A Landau-level droplet of 20 bosons at L = 31 with contact repulsion: bounds from smaller clusters

20 bosons in the plane are restricted to one Landau level, with orbitals of angular momentum 0, 1, 2, … and total angular momentum L = 31, which leaves 6,703 states. A pair of relative angular momentum m (even) has the energy V_m = 1 at m = 0 and 0 beyond. Bound the least interaction energy E.

After allowing for any numerical error, bounds are rounded outwards (lower ones down, upper ones up), the certificate's constant down, and the first term of each S(x) up. Gaps come from the printed numbers.

The energy is Σ V_m n_m, where n_m ≥ 0 is the mean number of pairs with that m, so conditions on the n_m bound it from below. The m of the 190 pairs sum to 20/2 times the part of L that isn't in the centre of mass, so Σ m n_m ≤ 20·31/2 = 310, a mean m ≤ 31/19. The optimum, on the convex hull of V_m, is n₀ = 35 and n₂ = 155, with V₀ = 1 and V₂ = 0, so E ≥ 35·1 + 155·0 → 35.00.

The guiding-centre structure factor at wave number √x is a mean square. Averaged over directions, that says S(x) = 10 exp(x/2) + Σ n_m L_m(x) ≥ 0, with Laguerre's L_m. With the first term rounded up, that optimum has S(1.5) ≈ 21.18 + 35·1.000 + 155·(−0.875) ≈ −79.4. Imposing it at 19 points up to x = 5 gives 66.52, at n₀ ≈ 66.52, n₂ ≈ 106.48, n₄ ≈ 2.46 and n₆ ≈ 14.53 (rounded afterwards). The rounded certificate is V_m ≥ 0.6118 − 0.133 m + 0.337 L_m(1.5) + 0.0512 L_m(2) for m = 0, 2, …, 30, so E ≥ 190·0.6118 − 0.133·310 − 0.337·21.18 − 0.0512·27.19 ≥ 66.48. The unrounded certificate, which isn't printed, proves the stronger 66.52.

Clusters give another bound. Let e_k(M) be the least energy of k particles with angular momentum M. Any k of the 20 have the same energy per pair as the whole, and a mean internal M ≤ 31(k − 1)/19, so the lower convex hull of e_k over all M ≤ 31 bounds that energy. Only M near the mean are listed, but the hull also takes in the others, bounded by diagonalization or by the hull for k − 1.
k = 3, mean M ≤ 62/19: for M = 0 to 8, e₃ ≥ 3, 3, 1.5, 0.75, 0.75, 0.75, 0, 0, 0. The one internal state at M = 3 has (3 V₀ + 9 V₂)/4. The hull rests on M = 3 and 6, so E ≥ (190/3)·[(52/57)·0.75 + (5/57)·0] ≥ 43.33.
k = 4, mean M ≤ 93/19: for M = 0 to 9, e₄ ≥ 6, 5.9999, 4, 3, 2, 1.9999, 1.3818, 1.3749, 0.6635, 0.6635. The hull rests on M = 4 and 8, so E ≥ (190/6)·[(59/76)·2 + (17/76)·0.6635] ≥ 53.86.
k = 5, mean M ≤ 124/19: for M = 2 to 11, e₅ ≥ 7.5, 6.25, 5, 3.75, 3.7499, 3.547, 2.3764, 2.2579, 1.8005, 1.8005. The hull rests on M = 5 and 8, so E ≥ (190/10)·[(28/57)·3.75 + (29/57)·2.3764] ≥ 57.97.
k = 6, mean M ≤ 155/19: for M = 4 to 13, e₆ ≥ 9, 7.5, 6, 5.9999, 5.2123, 4.5863, 3.87, 3.8344, 3.1281, 3.1281. The hull rests on M = 6 and 10, so E ≥ (190/15)·[(35/76)·6 + (41/76)·3.87] ≥ 61.44.
k = 7, mean M ≤ 186/19: for M = 5 to 14, e₇ ≥ 12.25, 10.5, 8.75, 8.7499, 8.1539, 6.9697, 6.4215, 5.7553, 5.7553, 4.9103. The hull rests on M = 7 and 12, so E ≥ (190/21)·[(42/95)·8.75 + (53/95)·5.7553] ≥ 64.05.
k = 8, mean M ≤ 217/19: for M = 7 to 16, e₈ ≥ 14, 12, 11.9999, 11.2385, 10.0995, 9.2296, 8.8555, 7.9276, 7.673, 7.0568. The hull rests on M = 8 and 12, so E ≥ (190/28)·[(11/76)·12 + (65/76)·9.2296] ≥ 65.35.

From above, the best single configuration, in the orbitals 1¹⁸ 6¹ 7¹ (exponents are occupations), has n₀, n₂, …, n₁₄ ≈ 80.01, 92.16, 1.54, 15.00, 1.20, 0.05, 0.03, 0 and, from all its unrounded n_m, E ≤ 80.02. Diagonalization gives 72.35, 92.21, 14.23, 10.50, 0.69, 0.01, 0.0005, 3×10⁻⁶ and E ≤ 72.36.
bound | largest matrix | E ≥ | gap/72.36 | time
pairs | 1 | 35.00 | 52% | –
pairs and S(x) | 1 | 66.52 | 8.1% | 10 ms
k = 3 | 10 | 43.33 | 40% | 10 ms
k = 4 | 18 | 53.86 | 26% | 10 ms
k = 5 | 37 | 57.97 | 20% | 10 ms
k = 6 | 163 | 61.44 | 15% | 30 ms
k = 7 | 436 | 64.05 | 11% | 0.1 s
k = 8 | 288 | 65.35 | 9.7% | 50 ms

For L = 28 to 33, the best of these methods, rerun at each L, put E in [70.54, 77.15], [69.18, 75.67], [67.85, 74.02], [66.52, 72.36], [65.19, 70.49], [63.88, 69.28].